Local energies of the spin-1 Heisenberg bond-alternating chain with a staggered field along z

Each cell n ∈ ℤ has spins aₙ and bₙ of length 1 (ħ = 1), and

H = Σₙ [−aₙ·bₙ + 0.75 bₙ·aₙ₊₁ + 0.5 aᶻₙ − 0.5 bᶻₙ].

Bound the ground-state energy per cell, e, by Barta's inequality with Jastrow functions.

Bounds are rounded outwards (lower ones down, upper ones and ⟨H⟩ up), but a fraction's decimal after ≈ is rounded to the nearest. Gaps come from the printed bounds.

Turning a₁, b₁, a₃, b₃, … by π about z leaves no positive off-diagonal element. The ground state is then nonnegative, so for any ψ > 0, e is an average of the local energy Hψ/ψ per cell over configurations, and at least its minimum. For spins of length s and z component m, put ψ = φ Π √binomial(2s, s + m). A step from m to m ± 1 then contributes s ∓ m in place of a square root. A pattern lists the sites in the order a₁, b₁, a₂, … and repeats. In patterns, +, 0 and − are m = 1, 0 and −1.

For φ = 1 the local energy is −0.25 on ++, −1.25 on +0, −2.25 on +−, −1.75 on 00, −4.25 on −+, −3.25 on ++−− and −3 on 0+−0, and a search of all patterns finds nothing lower than −4.25.

For φ = Πₙ u^(bᶻₙ) v^((aᶻₙ)² + (bᶻₙ)²), lowering aᶻₙ and raising bᶻₙ multiplies φ by u v^(−2aᶻₙ + 2bᶻₙ + 2); lowering bᶻₙ and raising aᶻₙ₊₁, by u⁻¹ v^(−2bᶻₙ + 2aᶻₙ₊₁ + 2) (with the values before the move).

pattern | local energy | at u = 5/4, v = 5/4
++ | −0.25 | −0.2500
+0 | 0.5 − 1.75u | −1.6875
+− | 1.25 − 3.5uv⁻² | −1.5500
0+ | −0.5 − 1.75u⁻¹ | −1.9000
00 | −0.875(u⁻¹v² + uv²) | −2.8027
++−− | −1.75 − 0.75(u⁻¹v⁻² + uv⁻²) | −2.7340
0+−0 | −0.875 − 0.75u⁻¹v⁻² − u⁻¹ − 0.1875(u⁻¹v² + uv²) | −2.6596

Each piece of the local energy depends on at most two consecutive spins, so a configuration is a path through overlapping words, and the lowest is a cycle. The table shows a few, including the lowest from a search of them all, the pattern 00, so e ≥ −1435/512 ≈ −2.8027.

For φ = Πₙ u^(bᶻₙ) v^((aᶻₙ)² + (bᶻₙ)²) w^(aᶻₙbᶻₙ) t^(bᶻₙaᶻₙ₊₁), lowering aᶻₙ and raising bᶻₙ multiplies φ by u v^(−2aᶻₙ + 2bᶻₙ + 2) w^(aᶻₙ − bᶻₙ − 1) t^(−bᶻₙ₋₁ + aᶻₙ₊₁); lowering bᶻₙ and raising aᶻₙ₊₁, by u⁻¹ v^(−2bᶻₙ + 2aᶻₙ₊₁ + 2) w^(−aᶻₙ + bᶻₙ₊₁) t^(bᶻₙ − aᶻₙ₊₁ − 1).

pattern | local energy | at u = 7/5, v = 11/10, w = 6/5, t = 5/7
++ | −0.25 | −0.2500
+0 | 0.5 − ut − 0.75uw | −1.7600
+− | 1.25 − 2uv⁻²wt² − 1.5uv⁻²w²t | −1.9519
0+ | −0.5 − u⁻¹t − 0.75u⁻¹w | −1.6531
00 | −0.5(u⁻¹v²w⁻¹ + uv²w⁻¹) − 0.375(u⁻¹v²t⁻¹ + uv²t⁻¹) | −2.4091
−+ | −0.75 − 2u⁻¹v⁻²wt² − 1.5u⁻¹v⁻²w²t | −2.3836
++−− | −1.75 − 0.75(u⁻¹v⁻²w⁻²t + uv⁻²w⁻²t) | −2.4001
+−−+ | 1.75 − u⁻¹v⁻²wt⁻² − uv⁻²wt⁻² | −2.3598

With words of four spins, the search finds no cycle below the pattern 00, so e ≥ −2.4091.

A matrix-product state of bond dimension 32 gives e ≤ −2.185. Each row below optimizes one factor for every product of z components of its type, but for the conserved total, whose factor affects only ⟨H⟩ and is tuned for that. Distances count places in the order above. The factors printed above were simplified, so a row of the same type can do better. A gap is the distance to −2.185 as a fraction of |e| ≈ 2.185.

products | factors | e ≥ | gap | some lowest patterns | ⟨H⟩ in ψ | time without ⟨H⟩
one site | 3 | −2.734 | 25% | 00, ++−−, 0+−0 | −1.747 | 0.01 s
pairs, distance ≤ 1 | 5 | −2.398 | 9.7% | 00, −+, ++−− | −2.020 | 0.02 s
pairs, distance ≤ 2 | 7 | −2.398 | 9.7% | 00, −+, ++−− | −2.009 | 0.02 s
pairs, distance ≤ 3 | 9 | −2.361 | 8.1% | 00, −+, ++−− | −2.074 | 0.1 s
degree ≤ 4, distance ≤ 1 | 11 | −2.319 | 6.1% | 00, −+, ++−− | −2.024 | 0.04 s
degree ≤ 4, distance ≤ 2 | 27 | −2.313 | 5.9% | +−, 00, −+ | −2.027 | 0.2 s

So local energies and that state give −2.313 ≤ e ≤ −2.185. The lower bound comes from the optimized factors of the row “degree ≤ 4, distance ≤ 2”, by a separate certificate that is not printed. For comparison, locally translation-invariant density matrices on six spins give e ≥ −2.216 (1 s), a gap of 0.031, which is 4.1 times narrower than the 0.128 of local energies. Altogether, with those density matrices, −2.216 ≤ e ≤ −2.185.